An entropy bound for a polygonal well

(a) A particle in the plane has H = −∇² + N (ħ²/2m = 1), where N = max[y − 2x, −2x − 3y, x − y, 2x, x + y]. Enclose its lowest energy E₀.
(b) As in (a), with N = max[−2x − 3y, 4x, x + y, y − 2x].
(c) As in (a), with N = max[−2x − 3y, 6x, x + y, y − 2x].

Bounds are rounded outwards (lower ones down, upper ones up). Percentage gaps come from the rounded numbers as printed.

(a) Cut the polygon N ≤ 1 into triangles from the origin. The polygon's sides are
  y − 2x = 1 from (0, 1) to (−1/2, 0): area 1/4, |∇N|² = 5
  −2x − 3y = 1 from (−1/2, 0) to (2/5, −3/5): area 3/20, |∇N|² = 13
  x − y = 1 from (2/5, −3/5) to (1/2, −1/2): area 1/20, |∇N|² = 2
  2x = 1 from (1/2, −1/2) to (1/2, 1/2): area 1/4, |∇N|² = 4
  x + y = 1 from (1/2, 1/2) to (0, 1): area 1/4, |∇N|² = 2
So its area is A = 1/4 + 3/20 + 1/20 + 1/4 + 1/4 = 19/20, and |∇N|² has the mean μ = (5/4 + 39/20 + 1/10 + 1 + 1/2)/(19/20) = 96/19.

The logarithmic Sobolev inequality and Gibbs's principle give βE₀ ≥ 2 + ln(πβ/Z) for every β > 0, where Z = ∫exp(−βN) = 2A/β². The best β makes the right side 3. The logarithmic Sobolev bound is E₀ ≥ 3(π/(2eA))^(1/3) = 3(10π/(19e))^(1/3) > 2.54.

The state exp(−aN²/2) has the energy μa + √(π/(4a)). The best width of the trial state gives E₀ ≤ 3(πμ/16)^(1/3) = 3(6π/19)^(1/3) < 3.00.

So 2.54 ≤ E₀ ≤ 3.00, a gap of 15% of the upper bound. A grid gives about 2.67 (uncertified).

(b) The polygon's sides are
  −2x − 3y = 1 from (−1/2, 0) to (1/4, −1/2): area 1/8, |∇N|² = 13
  4x = 1 from (1/4, −1/2) to (1/4, 3/4): area 5/32, |∇N|² = 16
  x + y = 1 from (1/4, 3/4) to (0, 1): area 1/8, |∇N|² = 2
  y − 2x = 1 from (0, 1) to (−1/2, 0): area 1/4, |∇N|² = 5
So its area is A = 1/8 + 5/32 + 1/8 + 1/4 = 21/32, and |∇N|² has the mean μ = (13/8 + 5/2 + 1/4 + 5/4)/(21/32) = 60/7.

The logarithmic Sobolev bound is E₀ ≥ 3(π/(2eA))^(1/3) = 3(16π/(21e))^(1/3) > 2.87.

The best width of the trial state gives E₀ ≤ 3(πμ/16)^(1/3) = 3(15π/28)^(1/3) < 3.57.

So 2.87 ≤ E₀ ≤ 3.57, a gap of 20% of the upper bound. A grid gives about 3.10 (uncertified).

(c) The polygon's sides are
  −2x − 3y = 1 from (−1/2, 0) to (1/6, −4/9): area 1/9, |∇N|² = 13
  6x = 1 from (1/6, −4/9) to (1/6, 5/6): area 23/216, |∇N|² = 36
  x + y = 1 from (1/6, 5/6) to (0, 1): area 1/12, |∇N|² = 2
  y − 2x = 1 from (0, 1) to (−1/2, 0): area 1/4, |∇N|² = 5
So its area is A = 1/9 + 23/216 + 1/12 + 1/4 = 119/216, and |∇N|² has the mean μ = (13/9 + 23/6 + 1/6 + 5/4)/(119/216) = 1446/119.

The logarithmic Sobolev bound is E₀ ≥ 3(π/(2eA))^(1/3) = 3(108π/(119e))^(1/3) > 3.04.

The best width of the trial state gives E₀ ≤ 3(πμ/16)^(1/3) = 3(723π/952)^(1/3) < 4.01.

So 3.04 ≤ E₀ ≤ 4.01, a gap of 24% of the upper bound. A grid gives about 3.35 (uncertified).